Free energy of the Blume–Capel model on the stacked kagome lattice with two types of bond

The infinite stacked kagome lattice has sites A, B and C in each cell (x,y,z). With a bare letter meaning cell 0, the bonds of type 1 are the translates of A–A(0,0,1), A–B, A–B(−1,0,0), A–C, A–C(0,−1,0), B–B(0,0,1), B–C and B–C(1,−1,0); those of type 2 are the translates of C–C(0,0,1). Each site has a spin σ = +1, 0 or −1. The Boltzmann weight has a factor (10/11)^(σᵢσⱼ) for each bond of type 1, (1/10)^(σᵢσⱼ) for each bond of type 2 and 2^(σᵢ²) for each site. Z sums these weights on a box of N sites with free boundaries. Bound p = lim (ln Z)/N, which is −βf per site.

Bounds are rounded outwards (lower ones down, upper ones up). Gaps and percentages come from the printed numbers.

Label sublattices by z mod 2, and give the states +, 0, − independent probabilities (19/40, 1/5, 13/40) on A₀ and B₀; (13/40, 1/5, 19/40) on A₁ and B₁; (0, 1/170, 169/170) on C₀; (169/170, 1/170, 0) on C₁. By Gibbs–Bogoliubov, p is at least any state's entropy plus its mean log weight, here 0.70587 − 0.19882 ln(10/11) − 0.32942 ln(1/10) + (147/170) ln 2, so p ≥ 2.0827.

Order the sites by z, then y, then x, then letter, and write the weight as a product of one factor W per site, which depends on that site and on a few earlier ones, its shield. Summing over the last site turns its W into a number R(shield), and so on backwards, so each site multiplies Z by between min R and max R. Moving a positive factor from some sites in one W to their translates in another leaves p unchanged, and can make R more even. Each site is numbered 0, and its shield 1, 2, … is the first k of its list.
A: B(−1,0,0), C(0,−1,0), A(0,0,−1), C(0,0,−1), C(1,−1,0), B(0,0,−1), C(0,1,−1), C(−1,1,−1)
B: A, C(1,−1,0), B(0,0,−1), C(0,0,−1), C(1,0,−1), A(1,0,−1), C(0,1,−1), C(−1,1,−1)
C: B, A, C(0,0,−1), C(0,1,−1), C(−1,1,−1), C(1,−1,0), C(0,−1,0), A(0,1,−1)
Shield states are listed up to reversing all spins.

With nothing moved, only the sites that interact with site 0 matter.
A: W = (10/11)^(σ₀σ₁ + σ₀σ₂ + σ₀σ₃) · 2^(σ₀²), so R(+++) = 1.503 + 1 + 2.662 = 5.165, R(++0) = R(+0+) = R(0++) = 1.653 + 1 + 2.420 = 5.073, R(+0−) = R(+−0) = R(0+−) = R(000) = 2×2.000 + 1 = 5.000, and otherwise R = 5.018.
B: W = (10/11)^(σ₀σ₁ + σ₀σ₂ + σ₀σ₃) · 2^(σ₀²), so R(+++) = 1.503 + 1 + 2.662 = 5.165, R(++0) = R(+0+) = R(0++) = 1.653 + 1 + 2.420 = 5.073, R(+0−) = R(+−0) = R(0+−) = R(000) = 2×2.000 + 1 = 5.000, and otherwise R = 5.018.
C: W = (10/11)^(σ₀σ₁ + σ₀σ₂) · (1/10)^(σ₀σ₃) · 2^(σ₀²), so R(+++) = 0.17 + 1 + 24.20 = 25.37, R(++0) = 5.073, R(++−) = 17.77, R(+0+) = R(0++) = 23.18, R(+00) = R(0+0) = 5.018, R(+0−) = R(0+−) = 19.40, R(+−+) = R(+−−) = R(00+) = 21.20, R(+−0) = R(000) = 2×2.000 + 1 = 5.000.
Hence, rounding outwards, 5.000 × 5.000 × 5.000 ≤ e^(3p) ≤ 5.165 × 5.165 × 25.37, and 1.609 ≤ p ≤ 2.173.

At k = 3, move factors from 3 of C to 0 of C.
A: W = (10/11)^(σ₀σ₁ + σ₀σ₂ + σ₀σ₃) · 2^(σ₀²), so R(+++) = 1.503 + 1 + 2.662 = 5.165, R(++0) = R(+0+) = R(0++) = 1.653 + 1 + 2.420 = 5.073, R(+0−) = R(+−0) = R(0+−) = R(000) = 2×2.000 + 1 = 5.000, and otherwise R = 5.018.
B: W = (10/11)^(σ₀σ₁ + σ₀σ₂ + σ₀σ₃) · 2^(σ₀²), so R(+++) = 1.503 + 1 + 2.662 = 5.165, R(++0) = R(+0+) = R(0++) = 1.653 + 1 + 2.420 = 5.073, R(+0−) = R(+−0) = R(0+−) = R(000) = 2×2.000 + 1 = 5.000, and otherwise R = 5.018.
C: W = (10/11)^(σ₀σ₁ + σ₀σ₂) · (1/10)^(σ₀σ₃) · 2^(σ₀²) · 4^(σ₀² − σ₃²), so R(+++) = 0.17 + 0.25 + 24.20 = 24.62, R(++0) = 17.29, R(++−) = 17.02, R(+0+) = R(0++) = 22.43, R(+00) = R(0+0) = 17.07, R(+0−) = R(0+−) = 18.65, R(+−+) = R(+−−) = R(00+) = 20.45, R(+−0) = R(000) = 2×8.00 + 1 = 17.00.
Hence, rounding outwards, 5.000 × 5.000 × 17.00 ≤ e^(3p) ≤ 5.165 × 5.165 × 24.62, and 2.017 ≤ p ≤ 2.163.

At k = 4, move factors from 3 of C to 0 of C; 1,2 of A to 0,2 of B; 1,4 of B to 0,4 of A; 3,4 of B to 1,0 of C; 2,3 of C to 0,4 of A and 1,3 of C to 0,4 of B.
A: W = (10/11)^(σ₀σ₁ + σ₀σ₂ + σ₀σ₃) · 2^(σ₀²) · (48/49)^(σ₁σ₂) · (87/88)^(σ₀σ₄) · (25/23)^(σ₀σ₄). The 41 sums run from R(++−+) = 1.914 + 0.980 + 2.005 = 4.899 to R(+−+−) = 1.727 + 1.021 + 2.413 = 5.161.
B: W = (10/11)^(σ₀σ₁ + σ₀σ₂ + σ₀σ₃) · 2^(σ₀²) · (49/48)^(σ₀σ₂) · (88/87)^(σ₁σ₄ + σ₃σ₄) · (31/28)^(σ₀σ₄). The 41 sums run from R(+−0−) = 1.749 + 0.989 + 2.235 = 4.973 to R(++++) = 1.7375 + 1.0231 + 2.4098 ≈ 5.170.
C: W = (10/11)^(σ₀σ₁ + σ₀σ₂) · (1/10)^(σ₀σ₃) · 2^(σ₀²) · (24/5)^(σ₀² − σ₃²) · (87/88)^(σ₀σ₁) · (23/25)^(σ₂σ₃) · (28/31)^(σ₁σ₃). The 41 sums run from R(000+) = 2×9.60 + 1 = 20.20 to R(++++) = 0.14 + 0.17 + 20.34 = 20.65.
Hence, rounding outwards, 4.899 × 4.972 × 20.20 ≤ e^(3p) ≤ 5.162 × 5.171 × 20.65, and 2.066 ≤ p ≤ 2.105.

Next, arbitrary moved factors are optimized for each side separately, the lower one by a local search. The upper bound is then the Markov entropy decomposition, which replaces the entropy per site by that of a site given its shield. Gaps are relative to Δ = p − 1.5607, the gain over uniformly random states, which is 0.527 at the midpoint of the best bounds.
k | shield states | p ≥ | p ≤ | gap/Δ | time
3 | 42 | 2.049 | 2.118 | 13% | 0.1 s
4 | 123 | 2.078 | 2.096 | 3.4% | 0.2 s
5 | 366 | 2.078 | 2.095 | 3.2% | 0.2 s
6 | 1,095 | 2.0825 | 2.0916 | 1.7% | 0.5 s
7 | 3,282 | 2.0842 | 2.0906 | 1.2% | 2 s
8 | 9,843 | 2.0848 | 2.0903 | 1.0% | 10 s

Adding C(0,0,−1) for A, C(0,0,−1) for B and C(0,1,−1) for C at k = 4 divides the gap by 3.8, while adding C(1,−1,0) for A, C(1,0,−1) for B and C(−1,1,−1) for C at k = 5 removes 5.6% of it. The table's lower bounds first beat the product state's at k = 7. The Bethe approximation, 2.0878, is not excluded by the bounds. At k = 5, the upper bound is 2.173 with nothing moved, 2.147 with one-site factors and 2.095 with pairs, as with all factors.

The local distribution that attains the k = 8 upper bound has, uncertified, ⟨σᵢσⱼ⟩ = −0.099 on type 1, ⟨σᵢσⱼ⟩ = −0.964 on type 2 and ⟨σᵢ²⟩ = 0.867, against −0.075, −0.988 and 0.865 in the product state. With the weight 2^(σᵢ²) changed to w^(σᵢ²), the bounds on p are these.
w | product state ≥ | k = 5 ≥ | k = 5 ≤
5/4 | 1.688 | 1.686 | 1.700
3/2 | 1.838 | 1.835 | 1.850
5/3 | 1.926 | 1.923 | 1.939
2 | 2.082 | 2.078 | 2.095
5/2 | 2.278 | 2.273 | 2.291
3 | 2.442 | 2.436 | 2.455
5 | 2.914 | 2.907 | 2.927